Two strictly correlated electrons in a double dot

In continuous three-dimensional space, the density ρ is a sum of normalized Gaussians ∝ exp(−a|r − R|²) with centres R on the z axis: weight 1.75 with a = 1 at z = 0 and weight 0.25 with a = 0.5 at z = 1.5. At distance d the two electrons repel with 1/d. V is the least mean repulsion of any plan, a joint distribution of their positions with density ρ.

Bounds on V are rounded outwards (lower ones down, upper ones up). Percentages come from the printed numbers.

Let s be the distance from the z axis. Each electron has ⟨z⟩ = 0.188, a variance of 0.809 in z, and ⟨s²⟩ = 1.13. The mean d² is at most 4(0.809 + 1.13), which would need a fixed centre of mass. As 1/d is falling and convex in d², V ≥ 0.359, which misses by 11% of V (in percentages, the best upper bound below stands for V). Independent electrons would repel by 0.733 (uncertified).

Putting them on opposite sides of the axis keeps ρ and maximizes d² = (z − z′)² + (s + s′)², which leaves a transport problem in the half-plane of (z, s). On a mesh, a plan that pairs cells gives an upper bound. A bilinear Kantorovich potential with u(r) + u(r′) ≤ 1/d everywhere gives V ≥ ∫ρu. Both allow for the curvature of 1/d, at most 2/d³, inside the cells, and for the density beyond the mesh.
cells | V ≥ | V ≤ | gap/V | time
18×6 | 0.329 | 0.414 | 21% | 0.2 s
30×10 | 0.3920 | 0.4079 | 3.9% | 0.4 s
48×16 | 0.4018 | 0.4062 | 1.1% | 2 s
72×24 | 0.40405 | 0.40559 | 0.38% | 15 s
108×36 | 0.40474 | 0.40536 | 0.15% | 120 s

Moving the dots, with their shapes fixed (72×24 cells):
centres | V ≥ | V ≤
0, 0.375 | 0.4207 | 0.4224
0, 0.75 | 0.4169 | 0.4186
0, 2.25 | 0.3886 | 0.3902

The rest is uncertified, from the finest mesh. For an electron at a given z, the table has the density per unit length, the mean number to its left, its partner's mean position and distance, u on and off the axis, and half the Hartree potential on the axis, which an independent partner would give. Only the potentials' slopes are comparable.
z | per length | number to the left | partner's z | distance | u, s = 0 | u, s = 0.9 | ½v_H
−1 | 0.37 | 0.14 | 0.8 | 2.4 | 0.231 | 0.170 | 0.79
−0.5 | 0.78 | 0.43 | 1.0 | 2.4 | 0.308 | 0.233 | 0.97
0 | 1.02 | 0.89 | 0.6 | 2.6 | 0.356 | 0.263 | 1.06
0.5 | 0.83 | 1.37 | −0.7 | 2.4 | 0.345 | 0.246 | 1.00
1 | 0.45 | 1.69 | −0.7 | 2.4 | 0.259 | 0.191 | 0.83
1.5 | 0.20 | 1.85 | −0.5 | 2.6 | 0.169 | 0.124 | 0.66
2 | 0.11 | 1.92 | −0.3 | 2.9 | 0.090 | 0.060 | 0.53
2.5 | 0.06 | 1.96 | −0.2 | 3.1 | 0.025 | 0.005 | 0.44

The plan has a correlation coefficient of −0.55 along the axis and −0.69 across it. Its mean d² is 6.316, against the limit of 7.76, and d has mean 2.495 and spread 0.30. With 1.55 electrons below z = 0.75, both lie on one side of it with probability 0.55; the least possible is 0.55, and independence gives 0.65.